A Landau-level droplet of nine spin-polarized fermions at L = 82 with Coulomb repulsion: bounds from smaller clusters

Nine spin-polarized fermions in the plane are restricted to one Landau level, with orbitals of angular momentum 0, 1, 2, … and total angular momentum L = 82, which leaves 28,629 states. A pair of relative angular momentum m (odd) has the energy V_m = (2m − 1)!!/(2m)!!, which is 1/r in the lowest level, scaled. Bound the least interaction energy E.

Bounds are rounded outwards (lower ones down, upper ones up), the certificate's constant down, and the first term of each S(x) up. Gaps come from the printed numbers.

The energy is Σ V_m n_m, where n_m ≥ 0 is the mean number of pairs with that m, so conditions on the n_m bound it from below. The m of the 36 pairs sum to 9/2 times the part of L that isn't in the centre of mass, so Σ m n_m ≤ 9·82/2 = 369, a mean m ≤ 41/4. The optimum, on the convex hull of V_m, is n₉ = 13.5 and n₁₁ = 22.5, with V₉ ≈ 0.1855 and V₁₁ ≈ 0.1682, so E ≥ 13.5·0.1855 + 22.5·0.1682 → 6.28.

The guiding-centre structure factor at wave number √x is a mean square. Averaged over directions, that says S(x) = 4.5 exp(x/2) + Σ n_m L_m(x) ≥ 0, with Laguerre's L_m. With the first term rounded up, that optimum has S(0.3) ≈ 5.23 + 13.5·(−0.418) + 22.5·(−0.465) ≈ −10.9. Imposing it at 19 points up to x = 5 gives 7.49, at n₃ ≈ 8.13, n₅ ≈ 9.01, n₁₁ ≈ 8.76, n₁₉ ≈ 4.45 and n₂₁ ≈ 5.65 (rounded afterwards). The rounded certificate is V_m ≥ 0.3544 − 0.0113 m + 0.0222 L_m(0.3) + 0.144 L_m(0.4) + 0.0239 L_m(1.2) for m = 1, 3, …, 81, so E ≥ 36·0.3544 − 0.0113·369 − 0.0222·5.23 − 0.144·5.5 − 0.0239·8.2 ≥ 7.48. The unrounded certificate, which isn't printed, proves the stronger 7.49.

Clusters give another bound. Let e_k(M) be the least energy of k particles with angular momentum M. Any k of the nine have the same energy per pair as the whole, and a mean internal M ≤ 82(k − 1)/8, so the lower convex hull of e_k over all M ≤ 82 bounds that energy. Only M near the mean are listed, but the hull also takes in the others, bounded by diagonalization or by the hull for k − 1.
k = 3, mean M ≤ 41/2: for M = 16 to 25, e₃ ≥ 0.6234, 0.6117, 0.5682, 0.5682, 0.5597, 0.5255, 0.5255, 0.5188, 0.4912, 0.4912. The hull rests on M = 18 and 21, so E ≥ (36/3)·[(1/6)·0.5682 + (5/6)·0.5255] ≥ 6.39.
k = 4, mean M ≤ 123/4: for M = 26 to 35, e₄ ≥ 1.219, 1.219, 1.2018, 1.1857, 1.1322, 1.1322, 1.1183, 1.1052, 1.0617, 1.0617. The hull rests on M = 30 and 34, so E ≥ (36/6)·[(13/16)·1.1322 + (3/16)·1.0617] ≥ 6.71.

From above, the best single configuration, in the orbitals 0, 5, 8, 9, 10, 11, 12, 13, 14, has n₁, n₃, …, n₁₅ ≈ 4.30, 4.52, 5.14, 3.92, 2.39, 2.07, 2.47, 2.25 and, from all its unrounded n_m, E ≤ 8.27. Diagonalization gives 1.91, 7.54, 5.02, 3.15, 2.87, 2.82, 2.60, 2.30 and E ≤ 7.90.
bound | largest matrix | E ≥ | gap/7.90 | time
pairs | 1 | 6.28 | 21% | –
pairs and S(x) | 1 | 7.49 | 5.2% | 0.1 s
k = 3 | 52 | 6.39 | 19% | 20 ms
k = 4 | 588 | 6.71 | 15% | 0.4 s

For L = 79 to 84, the best of these methods, rerun at each L, put E in [7.64, 8.04], [7.59, 7.93], [7.54, 7.92], [7.49, 7.90], [7.44, 7.84], [7.40, 7.73].